H₄³⁺ as a square, lowest π state: a two-sided bound from Temple's inequality, with the next level bounded by Sturmians

An electron moves around these fixed nuclei, with positions (x, y, z) in bohr:
  1: charge 1 at (2, 2, 0)
  2: charge 1 at (−2, 2, 0)
  3: charge 1 at (−2, −2, 0)
  4: charge 1 at (2, −2, 0)
E is the lowest level that is odd in z. In atomic units, without the constant repulsion between the nuclei, H = −∇²/2 + V, where V is the sum over the nuclei of −(charge)/(distance from the nucleus). The lowest such state is χ = z times a positive function, as it has no nodes beyond those that its symmetry forces. Since ∇²χ = 0, ∇²(χf) = χΔf, where Δf = ∇²f + 2∇χ·∇f/χ.
A variational calculation with many Gaussians gives E ≈ −0.8013 (computed). It guides the search, but the proof does not rely on it. The task is to bound E from both sides, without a basis set. Proved bounds are rounded outwards at each step, and the window comes from the printed bounds.

Let E₁ be the next level among states that are odd in z and even in x and y, as the lowest one is. On these states (H − E)(H − E₁) ≥ 0, as no level lies between. For a trial state with mean ⟨H⟩ < E₁ and variance σ² = ⟨H²⟩ − ⟨H⟩², that gives
  ⟨H⟩ − σ²/(E₁ − ⟨H⟩) ≤ E ≤ ⟨H⟩ (Temple's inequality).
E₁ may be replaced by a proved lower bound that is still above ⟨H⟩, but not by a variational estimate, which is too high. So first bound E₁ from below.

Let T = (k² − ∇²)/2. By the Birman–Schwinger principle, H has as many levels below −k²/2 as −kT⁻¹V has eigenvalues above k. For one nucleus of charge Z, that operator's eigenvalues are Z/n, and its eigenfunctions are the Sturmians of shell n, which are hydrogen-like orbitals that all have the exponent k. Keep the shells n ≤ N on each nucleus, and raise its other eigenvalues to Z/(N + 1). In the inner product ⟨f|T|g⟩, that gives
  −kT⁻¹V ≤ C + F,
where the number C is the sum of Z/(N + 1) over the nuclei, and F is the sum of Z(1/n − 1/(N + 1)) times the projection on each shell that is kept. F has finite rank, so its eigenvalues are those of a small matrix of the Sturmians' overlaps. These are polynomials times exponentials, such as (1 + kR) exp(−kR) for two 1s Sturmians a distance R apart. If C plus F's second largest eigenvalue on these states is at most k, then E₁ ≥ −k²/2. Here are the smallest such k, rounded up, as shells are added:
  N | size of the matrix | C | k | F's two largest eigenvalues | −k²/2, rounded down
  2 | 1 | 1.333 | 1.34 | 0.194 and no other | −0.90
  3 | 4 | 1.000 | 1.14 | 0.378, 0.133 | −0.65
At k = 1.14, the condition was verified in interval arithmetic, which proves E₁ ≥ −0.65.

Terms that are alike share a coefficient, and are written as sums:
  Σ is over all the nuclei
  Σ_K is over the pairs (1, 2), (1, 4), (2, 3) and (3, 4), 4.0 apart
  Σ_L is over the pairs (1, 3) and (2, 4), 5.7 apart
  Σ_T is over the triples (1, 2, 3), (1, 4, 3), (2, 1, 4) and (2, 3, 4)
Inside a sum, a, b and d are the electron's distances from the first, second and third nucleus. So |∇a| = 1 and Δa = 4/a, and c = ∇a·∇b is the cosine of the angle between the directions to the two nuclei. Also r² = x² + y² + z².

Now take ψ = χP, with P a combination of Slater-like functions, so that Hψ = χ(VP − ΔP/2). The variance is the mean square of Hψ/ψ − ⟨H⟩, the deviation of the local energy. The tables of regions show where that is large, but do not steer the search. Each round scans a fixed list of functions, with exponents and constants sized from the variational calculation, skipping any that are nearly combinations of those in use. Of the candidates that do not raise ⟨H⟩ too far, it keeps the one that gives the least σ². The others shown are sampled afterwards, favouring a low σ² or ⟨H⟩ but leaving out near-ties with the one kept. These rounds are only computed, and the last state is then treated rigorously.

Using the computed E, draw an exponent at random near 0.9√(−2E), and round it. Start with equal orbitals on all the nuclei, P = Σ(exp(−1.1a)).
Then ⟨H⟩ ≈ −0.712 and σ² ≈ 0.10. Temple's correction is about 0.10/0.062 ≈ 1.6.

Round 1. The variance comes from these regions:
  region | probability | share of σ² | mean deviation there
  within 1 of a nucleus | 5% | 61% | 0.9
  in between | 93% | 39% | −0.05
  over 5 from every nucleus | 2% | under 0.5% | −0.11
Some of the candidates have these Laplacians:
  f = Σ(a² exp(−1.1a)), Δf = Σ((10 − 8.8a + 1.21a²) exp(−1.1a)).
  f = Σ_L(exp(−0.22a − 0.88b) + exp(−0.88a − 0.22b)), Δf = Σ_L((−0.88/a − 3.52/b + 0.0484(17 + 8c)) exp(−0.22a − 0.88b) + (−3.52/a − 0.88/b + 0.0484(17 + 8c)) exp(−0.88a − 0.22b)).
  f = Σ_K(ab exp(−0.55a − 0.55b)), Δf = Σ_K((4a/b + 4b/a − 1.1a(3 + c) − 1.1b(3 + c) + 2c + 0.605ab(1 + c)) exp(−0.55a − 0.55b)).
  f = Σ_L(exp(−0.55a − 0.55b)), Δf = Σ_L((−2.2/a − 2.2/b + 0.605(1 + c)) exp(−0.55a − 0.55b)).
With the coefficients that minimize σ² for each of the 60 candidates, the results include:
  function | its coefficient | ⟨H⟩ | σ²
  Σ(a² exp(−1.1a)) | 0.22 | −0.74880 | 0.0162
  Σ_T(exp(−0.37a − 0.37b − 0.37d)) | 19 | −0.80065 | 4.97×10⁻⁴
  Σ_L(exp(−0.22a − 0.88b) + exp(−0.88a − 0.22b)) | −5.6 | −0.80057 | 0.00106
  Σ_K(ab exp(−0.55a − 0.55b)) | 0.28 | −0.76090 | 0.0131
  Σ_L(exp(−0.55a − 0.55b)) | 37 | −0.79932 | 0.00148
Keep Σ_T(exp(−0.37a − 0.37b − 0.37d)). Rounded, P = Σ(exp(−1.1a)) + 20 Σ_T(exp(−0.37a − 0.37b − 0.37d)).
Then ⟨H⟩ ≈ −0.8006 and σ² ≈ 5.0×10⁻⁴. Temple's correction is about 5.0×10⁻⁴/0.15 ≈ 0.0033.

Round 2. The variance comes from these regions:
  region | probability | share of σ² | mean deviation there
  within 1 of a nucleus | 1% | 7% | 0.03
  in between | 97% | 92% | −0.001
  over 5 from every nucleus | 2% | 1% | 0.007
Some of the candidates have these Laplacians:
  f = Σ_L(exp(−1.1a − 0.55b) + exp(−0.55a − 1.1b)), Δf = Σ_L((−4.4/a − 2.2/b + 0.3025(5 + 4c)) exp(−1.1a − 0.55b) + (−2.2/a − 4.4/b + 0.3025(5 + 4c)) exp(−0.55a − 1.1b)).
  f = Σ_L((a − b) exp(−1.1a) + (b − a) exp(−1.1b)), Δf = Σ_L((4/a − 4.4(a − b)/a − 4/b + 2.2(c − 1) + 1.21(a − b)) exp(−1.1a) + (−4/a + 4/b − 4.4(b − a)/b + 2.2(c − 1) + 1.21(b − a)) exp(−1.1b)).
  f = Σ_L(exp(−0.55a − 0.55b)/(a + b)), Δf = Σ_L((−2.2/(a(a + b)) − 2.2/(b(a + b)) + 0.605(1 + c)/(a + b) − 4/(a(a + b)²) − 4/(b(a + b)²) + 2.2(1 + c)/(a + b)² + 4(1 + c)/(a + b)³) exp(−0.55a − 0.55b)).
  f = Σ_L(ab exp(−1.5a − 1.5b)), Δf = Σ_L((4a/b + 4b/a − 9a − 9b + 2c + 4.5ab − 3ac − 3bc + 4.5abc) exp(−1.5a − 1.5b)).
With the coefficients that minimize σ² for each of the 59 candidates, the results include:
  function | its coefficient | ⟨H⟩ | σ²
  Σ_L(exp(−1.1a − 0.55b) + exp(−0.55a − 1.1b)) | −9.3 | −0.801249 | 1.11×10⁻⁴
  Σ_L((a − b) exp(−1.1a) + (b − a) exp(−1.1b)) | 0.096 | −0.800761 | 4.32×10⁻⁴
  Σ_L(exp(−0.55a − 0.55b)/(a + b)) | −61 | −0.801264 | 7.51×10⁻⁵
  Σ_L(ab exp(−1.5a − 1.5b)) | −140 | −0.801091 | 2.03×10⁻⁴
Keep Σ_L(exp(−0.55a − 0.55b)/(a + b)). Rounded, P = Σ(exp(−1.1a)) + 22 Σ_T(exp(−0.37a − 0.37b − 0.37d)) − 60 Σ_L(exp(−0.55a − 0.55b)/(a + b)).
Then ⟨H⟩ ≈ −0.80126 and σ² ≈ 7.6×10⁻⁵. Temple's correction is about 7.6×10⁻⁵/0.15 ≈ 5.1×10⁻⁴.

Round 3. The variance comes from these regions:
  region | probability | share of σ² | mean deviation there
  within 1 of a nucleus | 1% | 16% | 0.003
  in between | 96% | 71% | −0.001
  over 5 from every nucleus | 3% | 13% | 0.018
Some of the candidates have these Laplacians:
  f = r² exp(−1.1√(10 + r²)), Δf = (10 + 1.21r⁴/(10 + r²) + 1.1r⁴/((10 + r²)√(10 + r²)) − 9.9r²/√(10 + r²)) exp(−1.1√(10 + r²)).
  f = Σ_L(ab exp(−a − b)), Δf = Σ_L((4a/b + 4b/a − 6a − 6b + 2c + 2ab − 2ac − 2bc + 2abc) exp(−a − b)).
  f = Σ_K((a² − b²) exp(−2a) + (b² − a²) exp(−2b)), Δf = Σ_K((−16a + 8b²/a + 4a² − 4b² + 8bc) exp(−2a) + (8a²/b − 16b − 4a² + 8ac + 4b²) exp(−2b)).
  f = exp(−1.1√(10 + r²)), Δf = (1.21r²/(10 + r²) + 1.1r²/((10 + r²)√(10 + r²)) − 5.5/√(10 + r²)) exp(−1.1√(10 + r²)).
  f = Σ_K((a − b) exp(−1.1a) + (b − a) exp(−1.1b)), Δf = Σ_K((4/a − 4.4(a − b)/a − 4/b + 2.2(c − 1) + 1.21(a − b)) exp(−1.1a) + (−4/a + 4/b − 4.4(b − a)/b + 2.2(c − 1) + 1.21(b − a)) exp(−1.1b)).
With the coefficients that minimize σ² for each of the 58 candidates, the results include:
  function | its coefficient | ⟨H⟩ | σ²
  r² exp(−1.1√(10 + r²)) | −0.14 | −0.801293 | 6.75×10⁻⁵
  Σ_L(ab exp(−a − b)) | 1.3 | −0.801272 | 7.33×10⁻⁵
  Σ_K((a² − b²) exp(−2a) + (b² − a²) exp(−2b)) | 0.0063 | −0.801288 | 4.54×10⁻⁵
  exp(−1.1√(10 + r²)) | no gain (meaning under about 1%)
  Σ_L(exp(−0.55a − 0.55b)) | no gain
  Σ_K((a − b) exp(−1.1a) + (b − a) exp(−1.1b)) | 0.040 | −0.801279 | 5.93×10⁻⁵
Keep Σ_K((a² − b²) exp(−2a) + (b² − a²) exp(−2b)). Rounded, P = Σ(exp(−1.1a)) + 17 Σ_T(exp(−0.37a − 0.37b − 0.37d)) − 46 Σ_L(exp(−0.55a − 0.55b)/(a + b)) + 0.0063 Σ_K((a² − b²) exp(−2a) + (b² − a²) exp(−2b)).
Then ⟨H⟩ ≈ −0.80129 and σ² ≈ 4.6×10⁻⁵. Temple's correction is about 4.6×10⁻⁵/0.15 ≈ 3.1×10⁻⁴.
One more round finds a smaller σ², but it is below the search's preset floor on σ², so that state is not kept, and the search stops.

For the last state kept, integration with interval arithmetic on boxes, with separate bounds at the nuclei and far away, gives −0.801311 ≤ ⟨H⟩ ≤ −0.801261 and σ² ≤ 4.66×10⁻⁵. Temple's correction is at most 4.66×10⁻⁵/0.151 ≤ 3.09×10⁻⁴, which proves −0.801620 ≤ E ≤ −0.801261, a window of 3.6×10⁻⁴.